H at the focus of a paraboloid, m = 2: a two-sided bound from Temple's inequality, and the terms that raise the lower bound

An electron moves at distance r from a nucleus of charge 1 fixed at the origin. A hard wall confines it to r − z ≤ 30. E is the lowest level with angular momentum 2 about the z axis. In atomic units
  H = −∇²/2 + V, with V = −1/r.
The task is to bound E from both sides, without a basis set. Proved bounds are rounded outwards at each step, starting from unrounded values. The window and the final percentages come from the printed energies, and a number after “at most” is rounded up.

The configurations are |z| ≤ r with r − z ≤ 30. The lowest state is unique and has no nodes beyond those that its symmetry forces, so it is χ times a function of r and z, where χ = (x + iy)². As ∇²χ = 0, ∇²(χf) = χΔf, where Δf = ∇²f + 2∇χ·∇f/χ. Then
  |∇r|² = 1, |∇z|² = 1, ∇r·∇z = z/r, Δr = 6/r, Δz = 0.

Let E₁ be the next level among states of this form, or the start of their continuum if there is none. On these states (H − E)(H − E₁) ≥ 0, as no level lies between. For a trial state with mean ⟨H⟩ < E₁ and variance σ² = ⟨H²⟩ − ⟨H⟩², that gives
  ⟨H⟩ − σ²/(E₁ − ⟨H⟩) ≤ E ≤ ⟨H⟩ (Temple's inequality).
E₁ may be replaced by a proved lower bound that is still above ⟨H⟩, but not by a variational estimate, which is too high. So first bound E₁ from below.

Leaving out the wall can only lower each level. What is left is K = −∇²/2 − 1/r. This is hydrogen-like, with levels −1/(2n²), and among all states with this angular momentum about the axis there is one with n = 3 below those with n = 4. This proves E₁ ≥ −0.03125.

So use E₁ ≥ −0.03125. Now take ψ = χwP exp(−S), where w = 30 − r + z vanishes on the wall. For any function g,
  H(χg exp(−S)) = χ(Wg + ∇S·∇g − Δg/2) exp(−S), with W = V + ΔS/2 − |∇S|²/2.
The variance is the mean square of Hψ/ψ − ⟨H⟩, the deviation of the local energy. Each round shows how much of it lies in a few regions, but chooses its term by scanning a fixed list of 18 terms for P and 1 for S. A constant in a denominator is tried at two values, and the better is used. Terms are ranked by the lower bound that they give. The best term, one of the next four, the one with the lowest ⟨H⟩ and a few drawn at random are shortlisted and optimized more thoroughly, and the best of them is kept. A large variational calculation, which is no part of the proof, is done first to set the regions and the constants, to measure gains and to judge when to stop.
The tables below are only computed. Those of the shortlists use unrounded values, and leave out near-ties with the best. For each state that is kept, P is optimized again after S is rounded, and ⟨H⟩ and σ² are enclosed by quadrature with rigorous error bounds.

Start with S = 0.29r and P = 1.
Then ⟨H⟩ ≈ −0.053888 and σ² ≤ 3.71×10⁻⁵. Temple's correction is at most 3.71×10⁻⁵/0.0226 ≤ 0.00165, which proves −0.05554 ≤ E ≤ −0.05388.

Round 1. Of four regions, which may overlap, those with the most variance are:
  region | probability | share of σ² | mean deviation there
  r > 16 | 9% | 24% | 0.001
  z < −4.9 | 4% | 43% | −0.018
  z > 6 | 15% | 18% | 0.0064
With all the parameters optimized again for each shortlisted term:
  term | its coefficient | ⟨H⟩ | σ² | lower bound
  1/(20 + r + z) in P | 52 | −0.054492 | 1.95×10⁻⁵ | −0.05533
  z⁴ in P | 0.0000023 | −0.053808 | 3.84×10⁻⁵ | −0.05551
  z in S | 0.031 | −0.054750 | 1.36×10⁻⁵ | −0.05533
  r in P | no gain (meaning under about 1% of what is left to gain)
  r²z² in P | 0.0000032 | −0.053650 | 4.09×10⁻⁵ | −0.05547
  r³ in P | 0.00012 | −0.052848 | 5.26×10⁻⁵ | −0.05528
Keep r³ in P, although z in S gives a lower ⟨H⟩. Rounded, S = 0.29r and P = 1 + 0.0001r³.
Then ⟨H⟩ ≈ −0.052915 and σ² ≤ 5.15×10⁻⁵. Temple's correction is at most 5.15×10⁻⁵/0.0216 ≤ 0.00239, which proves −0.05531 ≤ E ≤ −0.05291.

Round 2. Of four regions, which may overlap, those with the most variance are:
  region | probability | share of σ² | mean deviation there
  r > 16 | 18% | 46% | 0.009
  z < −4.9 | 4% | 22% | −0.015
  z > 6 | 22% | 42% | 0.0090
With all the parameters optimized again for each shortlisted term:
  term | its coefficient | ⟨H⟩ | σ² | lower bound
  z in S | 0.028 | −0.0543789 | 1.86×10⁻⁵ | −0.055185
  1/(20 + r + z) in P | 16 | −0.0534902 | 3.89×10⁻⁵ | −0.055240
  z in P | −0.015 | −0.0537749 | 3.31×10⁻⁵ | −0.055246
  z²/(20 + r) in P | no gain
Keep z in S. Rounded, S = 0.297r + 0.03z and P = 1 + 0.0001r³.
Then ⟨H⟩ ≈ −0.0544430 and σ² ≤ 1.73×10⁻⁵. Temple's correction is at most 1.73×10⁻⁵/0.0231 ≤ 7.49×10⁻⁴, which proves −0.055192 ≤ E ≤ −0.054442.

Round 3. Of four regions, which may overlap, those with the most variance are:
  region | probability | share of σ² | mean deviation there
  r > 16 | 13% | 61% | 0.0064
  z < −4.9 | 6% | 33% | −0.0068
  z > 6 | 13% | 34% | 0.0050
With all the parameters optimized again for each shortlisted term:
  term | its coefficient | ⟨H⟩ | σ² | lower bound
  1/(20 + r) in P | −170 | −0.0542037 | 2.20×10⁻⁵ | −0.055161
  r²z in P | −0.00015 | −0.0548492 | 6.22×10⁻⁶ | −0.055113
  z³/r in P | no gain
  z⁴ in P | 0.0000067 | −0.0544739 | 1.59×10⁻⁵ | −0.055158
  1/(20 + r − z) in P | −93 | −0.0548102 | 5.61×10⁻⁶ | −0.055048
  r²z² in P | 0.0000072 | −0.0544722 | 1.51×10⁻⁵ | −0.055124
Keep 1/(20 + r − z) in P, although r²z in P gives a lower ⟨H⟩. Rounded, S = 0.24r + 0.09z and P = 1 − 0.00008r³ − 90/(20 + r − z).
Then ⟨H⟩ ≈ −0.0548280 and σ² ≤ 5.22×10⁻⁶. Temple's correction is at most 5.22×10⁻⁶/0.0235 ≤ 2.23×10⁻⁴, which proves −0.055052 ≤ E ≤ −0.054828.

Round 4. Of four regions, which may overlap, those with the most variance are:
  region | probability | share of σ² | mean deviation there
  r > 16 | 10% | 71% | 0.0047
  z < −4.9 | 7% | 23% | −0.0020
  z > 6 | 10% | 20% | 0.0016
With all the parameters optimized again for each shortlisted term:
  term | its coefficient | ⟨H⟩ | σ² | lower bound
  z²/r in P | −0.0089 | −0.05483419 | 4.74×10⁻⁶ | −0.0550351
  rz in P | 0.0013 | −0.05493794 | 1.18×10⁻⁶ | −0.0549879
  z² in P | −0.0012 | −0.05486579 | 3.12×10⁻⁶ | −0.0549980
  z in P | 0.020 | −0.05495394 | 1.42×10⁻⁶ | −0.0550140
  r²z in P | 0.000098 | −0.05491739 | 1.75×10⁻⁶ | −0.0549911
Keep rz in P, although z in P gives a lower ⟨H⟩. Rounded, S = 0.223r + 0.107z and P = 1 − 0.00001r³ − 56/(20 + r − z) + 0.00126rz.
Then ⟨H⟩ ≈ −0.05493897 and σ² ≤ 1.17×10⁻⁶. Temple's correction is at most 1.17×10⁻⁶/0.0236 ≤ 4.96×10⁻⁵, which proves −0.0549886 ≤ E ≤ −0.0549389.

Round 5. Of four regions, which may overlap, those with the most variance are:
  region | probability | share of σ² | mean deviation there
  r > 16 | 6% | 55% | −0.0021
  z < −4.9 | 9% | 6% | 0.00064
  z > 6 | 7% | 47% | −0.0022
With all the parameters optimized again for each shortlisted term:
  term | its coefficient | ⟨H⟩ | σ² | lower bound
  z in P | no gain
  z²/(20 + r) in P | −0.010 | −0.05497002 | 3.34×10⁻⁷ | −0.0549841
  z²/r in P | −0.0018 | −0.05495274 | 7.97×10⁻⁷ | −0.0549864
  z² in P | −0.00039 | −0.05497597 | 1.64×10⁻⁷ | −0.0549829
  z³ in P | 0.000023 | −0.05495261 | 7.32×10⁻⁷ | −0.0549835
Keep z² in P. Rounded, S = 0.224r + 0.105z and P = 1 − 0.000014r³ − 57/(20 + r − z) + 0.0009rz − 0.0004z².
Then ⟨H⟩ ≈ −0.054976627 and σ² ≤ 1.49×10⁻⁷. Temple's correction is at most 1.49×10⁻⁷/0.0237 ≤ 6.29×10⁻⁶, which proves −0.05498292 ≤ E ≤ −0.05497662.
Only five rounds were planned, so stop here.

The window is 6.3×10⁻⁶ wide, at most 1.2×10⁻⁴ of the binding energy below the continuum for this symmetry at 0. The large variational calculation gives E ≈ −0.05497873 and E₁ ≤ −0.0297 (computed). So 67% of the window lies below E, and a better bound on E₁ could cut Temple's correction by at most 7%.